A donor in a parabolic well and a perpendicular magnetic field

The confinement has ω_z = 0.1, and B = 3 lies along z. In effective atomic units and without spin, H = ½(p + A)² + 0.005z² − 1/r, with A = (−1.5y, 1.5x, 0). Enclose E, the lowest level with L_z = m = −3 and even parity under z → −z, in the 3D continuum.

Bounds, including intermediate ones, are rounded outwards (lower ones down, upper ones up). Gaps and percentages come from the printed numbers.

In this sector H = H₀ − 1/r with H₀ = ½p² + 1.125ρ² + 0.005z² − 4.5, where ρ² = x² + y². Its transverse frequency is 1.5. Its spectrum in the sector starts at E₀ = 4·1.5 + 0.5·0.1 − 4.5 = 1.55.

Dropping the harmonic terms leaves the Coulomb level n = 4, so E ≥ −1/32 − 4.5. By the diamagnetic inequality, 0.285(p + A)² − 1/r ≥ −0.5/0.57. The rest of H is at least 0.6777, so E ≥ −0.1995. The tangent 1.125ρ² ≥ 4.4237 − 4.34875/ρ² turns |m| = 3 into 0.55 and n into 1.55, so dropping the well in z, E ≥ −0.2845. Giving 0.049p² to the attraction puts its level n = 4 at −0.03125/0.098. Then H₀ − 0.049p² starts at 6.05·√0.902 − 4.5 ≥ 1.2459. Together, E ≥ 0.9270. From above, the trial function r³ e^(−λr) with nℓ = 4f has ⟨H⟩ = 0.5λ² − 0.25λ − 4.5 + 22.5125/λ², and λ = 2.7 gives E ≤ 1.5582.

To prove E ≥ ε, show that H − ε has no negative eigenvalue. For a share t of the kinetic energy, write H − ε = [t(p² + λ²)/2 − 1/r] + W. The bracket is diagonal in the Sturmians, which are Coulomb functions with the common exponent λ and ⟨1/r⟩ = 1. Its entries are tλn − 1, with n = radial nodes + ℓ + 1, so only the first few are negative. If W ≥ 0, then W ≥ WP(PWP)⁻¹PW for any projector P (Aronszajn), and with P on a few Sturmians that leaves a finite matrix. For one function φ, with w = ⟨s, Wφ⟩ on each Sturmian s, the determinant changes sign, so that one negative eigenvalue is lifted, if ⟨φ, Wφ⟩ + Σw²/(tλn − 1) < 0. Sturmians left out of a table have w = 0.

Take t = 0.078, λ = 3 and ε = 0.958. Then H₀ − 0.039p² starts at 6.05·√0.922 − 4.5 ≥ 1.3092. That is at least ε + tλ²/2 = 1.309, so W ≥ 0. For the single Sturmian φ with nℓ = 4f,
  Wφ = [11.064/r − 9.958 + 1.125ρ² + 0.005z²]φ.
The table has each operator's element between s and φ at λ = 1. By scaling, w is their sum with the weights −9.958/3 ≈ −3.3193, 1.125/3³ ≈ 0.041667 and 0.005/3³ ≈ 1.8519e-4, plus 11.064 for s = φ.
s (nℓ) | overlap | ρ² | z² | w | tλn − 1 | w²/(tλn − 1)
4f | 4 | 80 | 10 | 1.122 | −0.064 | −19.67
5f | −√2 | −60√2 | −15√2/2 | 1.157 | 0.17 | 7.874
6f | 0 | 40 | 5 | 1.668 | 0.404 | 6.887
6h | 0 | −8√5 | 8√5 | −0.7420 | 0.404 | 1.363
7f | 0 | −4√30/3 | −√30/6 | −0.3045 | 0.638 | 0.1453
7h | 0 | 4√15/3 | −4√15/3 | 0.2142 | 0.638 | 0.07191
The last column and ⟨φ, Wφ⟩ = 1.122 add up to −2.2 < 0. That lifts the bracket's only negative entry, so E ≥ 0.958.

Now P takes all Sturmians with n ≤ N. The upper bound is Rayleigh–Ritz's in the same shells, with its own λ, and both are checked in interval arithmetic.
N | functions | λ | t | lower | upper | gap/binding | seconds, given λ
4 | 1 | 2.8 | 0.084 | 0.961 | 1.56 | 1.2 | 0.01
5 | 2 | 3.5 | 0.063 | 0.970 | 1.33 | 0.69 | 0.01
6 | 4 | 3 | 0.074 | 0.988 | 1.15 | 0.31 | 0.01
8 | 9 | 4 | 0.049 | 1.004 | 1.067 | 0.12 | 0.01
10 | 16 | 4 | 0.0478 | 1.0202 | 1.046 | 0.050 | 0.02
13 | 30 | 4 | 0.0471 | 1.0281 | 1.0342 | 0.012 | 0.02
17 | 56 | 4 | 0.047 | 1.02982 | 1.03076 | 0.0018 | 0.02
23 | 110 | 4 | 0.04699 | 1.030124 | 1.030174 | 9.6e-5 | 0.09
31 | 210 | 5 | 0.03343 | 1.0301396 | 1.03014139 | 3.4e-6 | 0.4
43 | 420 | 6 | 0.0247 | 1.030140826 | 1.030140847 | 4.0e-8 | 1
The binding energy obeys 0.519859153 ≤ E₀ − E ≤ 0.519859174, and relative gaps use its lower end. The earlier lower bounds fall short of the best upper one by 1070% (free atom), 237% (diamagnetic inequality), 253% (tangent), 20% (shared kinetic energy) and 14% (one-function projection). For a host like ZnO (mass 0.27, permittivity 8) the energy unit is 115 meV, so this level lies about 59.8 meV below E₀ at 803 T.

Keeping only the lowest angular momenta, at N = 23 and the same λ, with t searched afresh:
max ℓ | its weight in ψ at N = 43 (uncertified) | lower | upper
3 | 0.7789 | 0.985 | 1.25
5 | 0.1590 | 1.012 | 1.098
7 | 0.0438 | 1.0233 | 1.056
9 | 0.0128 | 1.0272 | 1.0400
11 | 0.0038 | 1.0290 | 1.0341

The best Ritz function's moments (uncertified), with the first trial's in brackets, are ⟨1/r⟩ ≈ 0.561 (0.675), ⟨ρ²⟩ ≈ 2.58 (2.74) and ⟨z²⟩ ≈ 1.66 (0.343).

Other levels, bounded the same way:
sector | level | lower | upper | level − E ≥ | ≤
m = 0, even in z | 1 | 0.33797 | 0.33803 | −0.69218 | −0.69211
m = 0, odd in z | 1 | 1.20796 | 1.20797 | 0.17781 | 0.17783
m = −1, even in z | 1 | 0.80163 | 0.80164 | −0.22852 | −0.22850

The sector's lowest level of H + gρ² is concave in g, and its slope is the mean ⟨ρ²⟩. So the chords between lower bounds at ±g and E ≤ 1.030140847 enclose that mean.
g | lower at g | lower at −g | mean ≥ | ≤
0.3 | 1.758033280 | 0.199241709 | 2.42 | 2.77
0.03 | 1.106898715 | 0.952375406 | 2.558 | 2.593
0.003 | 1.037861301 | 1.022410275 | 2.5734 | 2.5769
The magnetic moment is −dE/dB = 1.5 − 0.75⟨ρ²⟩, so it lies between −0.4327 and −0.4300.